Moment hierarchy for the mixed-field Ising antiferromagnet on the line graph of the martini lattice, J = (1, 1, 1), g = 1, h = 1

Spins 1/2 with Pauli matrices X, Y, Z sit on the infinite line graph of the martini lattice (a site on each of its bonds, with two sites joined if those bonds meet). Its 2D cell has six sites (A1 to A3, B1 to B3), and A2(1,−1) is A2 shifted by (1,−1) cells. Each cell's twelve bonds form three symmetry classes:
class 1, J₁ = 1: A1–B1, A1–B2, A2–B1, A2–B3, A3–B2, A3–B3 (making hexagons)
class 2, J₂ = 1: B1–B2, B1–B3, B2–B3 (making triangles)
class 3, J₃ = 1: A1–A2(1,−1), A1–A3(0,−1), A2–A3(−1,0) (making triangles)
H = Σ J ZᵢZⱼ − h Σ Xᵢ − g Σ Zᵢ counts each bond once, with g = 1 and h = 1. Bound the ground-state energy per site, e.

Bounds and proved ranges are rounded outwards (lower ends down, upper ends up). Gaps and percentages come from the printed numbers.

Let z₁, z₂, z₃ be the means of ⟨ZZ⟩ over each class, x(A), x(B) those of ⟨X⟩ over each letter's sites and m(A), m(B) those of ⟨Z⟩ over each letter's sites. Then e = z₁ + 0.5 z₂ + 0.5 z₃ − 0.5 x(A) − 0.5 x(B) − 0.5 m(A) − 0.5 m(B). A site's X term anticommutes with its half of its bonds plus its Z term, of norm 3 at an A site and 3 at a B site. Their squares add, so e ≥ −(1/2)√(1² + 3²) − (1/2)√(1² + 3²) ≥ −3.1623.

Any state bounds e from above. These repeat a unit along the given cell vectors, perhaps with commuting or disjoint gates on top, so that interval arithmetic can evaluate them on the infinite lattice.
optimized unit | repeated by | e ≤
six unentangled spins | (1,0) (0,1) | −1.3129
six spins with 12 commuting gates exp(−iθSᶻSᶻ), one a bond, in local axes | (1,0) (0,1) | −1.3556
two 12-site clusters | (2,0) (0,2) | −1.3560
one 12-site cluster joined by two 4-site gates | (1,0) (1,−2) | −1.3965

The matrix ⟨P†Q⟩ over any list of operators is positive semidefinite in every state. A ground state averaged over symmetries keeps its energy, so entries can be equated under translations and 6 point operations, and many vanish or coincide by spin symmetries and time reversal. Optimizing over the remaining entries, or moments, is a semidefinite program, whose dual certificate is verified in interval arithmetic. Lists are centred on A1 and B1, with 1 included, and reach is the sum of an operator's sites' distances from the centre, in bonds. For example, with A1, B1, A3(0,−1), B2 as sites 0 to 3, the matrix's real part includes
P \ Q | Z₀ | Z₁ | Z₂ | Z₃ | iY₀
Z₀ | 1 | z₁ | z₃ | z₁ | x(A)
Z₁ | z₁ | 1 | ⟨Z₁Z₂⟩ | z₂ | 0
Z₂ | z₃ | ⟨Z₁Z₂⟩ | 1 | ⟨Z₂Z₃⟩ | 0
Z₃ | z₁ | z₂ | ⟨Z₂Z₃⟩ | 1 | 0
iY₀ | x(A) | 0 | 0 | 0 | 1

rung | operators added (how many at each centre) | moments | e ≥ | relative gap to −1.3965 | seconds
1 | X, Y, Z to reach 1 (15+15); H's own bond strings to reach 1 (4+4) | 54 | −1.4751 | 5.6% | <0.1
2 | X, Y, Z to reach 3 (66+60); H's own bond strings to reach 4 (18+15) | 456 | −1.4552 | 4.2% | 0.3
3 | other Pauli strings on bonds to reach 2 (48+56) | 1375 | −1.4154 | 1.4% | 2
4 | products of spins two steps apart to reach 2 (99+72) | 3111 | −1.4113 | 1.1% | 12

Starting from rung 3's −1.4154, each group of operators is either dropped or extended by one shell, and the extensions' gains were used to choose rung 4:
operators | e ≥ if dropped | next reach (how many) | moments | e ≥ if extended
X, Y, Z | −1.4390 | 4 (114+108) | 2067 | −1.4152
H's own bond strings | −1.4242 | 5 (30+25) | 1608 | −1.4151
other Pauli strings on bonds | −1.4552 | 3 (112+104) | 2535 | −1.4122
products of spins two steps apart | absent | 2 (99+72) | 3111 | −1.4113
Dropping other Pauli strings on bonds costs most, 0.0398 or 211% of that rung's gap. Of the extensions that were run, that of products of spins two steps apart gains most, 0.0041 or 22% of that rung's gap.

Rung 4 raises the −3.1623 found by hand to −1.4113, with a separate certificate that isn't printed. So −1.4113 ≤ e ≤ −1.3965, which is 0.0836 to 0.0984 below the unentangled state's −1.3129. Diagonalizing 12 sites with periods (1,0) (1,−2) gives an uncertified −1.4041. Minimizing and maximizing a mean under rung 3 and e ≤ −1.3965 bounds it too.
symmetry-averaged mean | rung 4, uncertified | best trial state | proved range
z₁ | −0.273 | −0.246 | −0.389 to −0.177
z₂ | −0.164 | −0.164 | −0.298 to 0.031
z₃ | −0.249 | −0.223 | not run
x(A) | 0.746 | 0.779 | not run
x(B) | 0.769 | 0.802 | not run
m(A) | 0.164 | 0.161 | not run
m(B) | 0.184 | 0.173 | 0.033 to 0.333
ZZ on A1–B3 (2 steps) | 0.272 | not run | −0.083 to 0.585
ZZ on A1–B3(0,−1) (2 steps) | 0.143 | not run | −0.168 to 0.502
ZZ on A1–B1(0,−1) (3 steps) | −0.067 | not run | −0.246 to 0.146
ZZ on A1–A2(1,0) (3 steps) | 0.023 | not run | not run
ZZ on A1–B1(1,0) (4 steps) | 0.029 | not run | not run

At other values of h, rung 3 and a state with commuting gates, its repeating unit and angles chosen afresh for each row, give these bounds, beside some of the rung's uncertified means:
h | e ≥ | e ≤ | relative gap | x(A) | x(B) | ZZ on A1–B3
0.25 | −1.0252 | −1.0239 | 0.13% | 0.21 | 0.20 | 0.95
0.5 | −1.1057 | −1.0928 | 1.2% | 0.44 | 0.43 | 0.75
0.75 | −1.2411 | −1.2026 | 3.2% | 0.63 | 0.64 | 0.47
1.25 | −1.6127 | −1.5685 | 2.8% | 0.81 | 0.83 | 0.20
1.5 | −1.8238 | −1.7927 | 1.7% | 0.86 | 0.87 | 0.15
2 | −2.2694 | −2.2524 | 0.75% | 0.91 | 0.92 | 0.11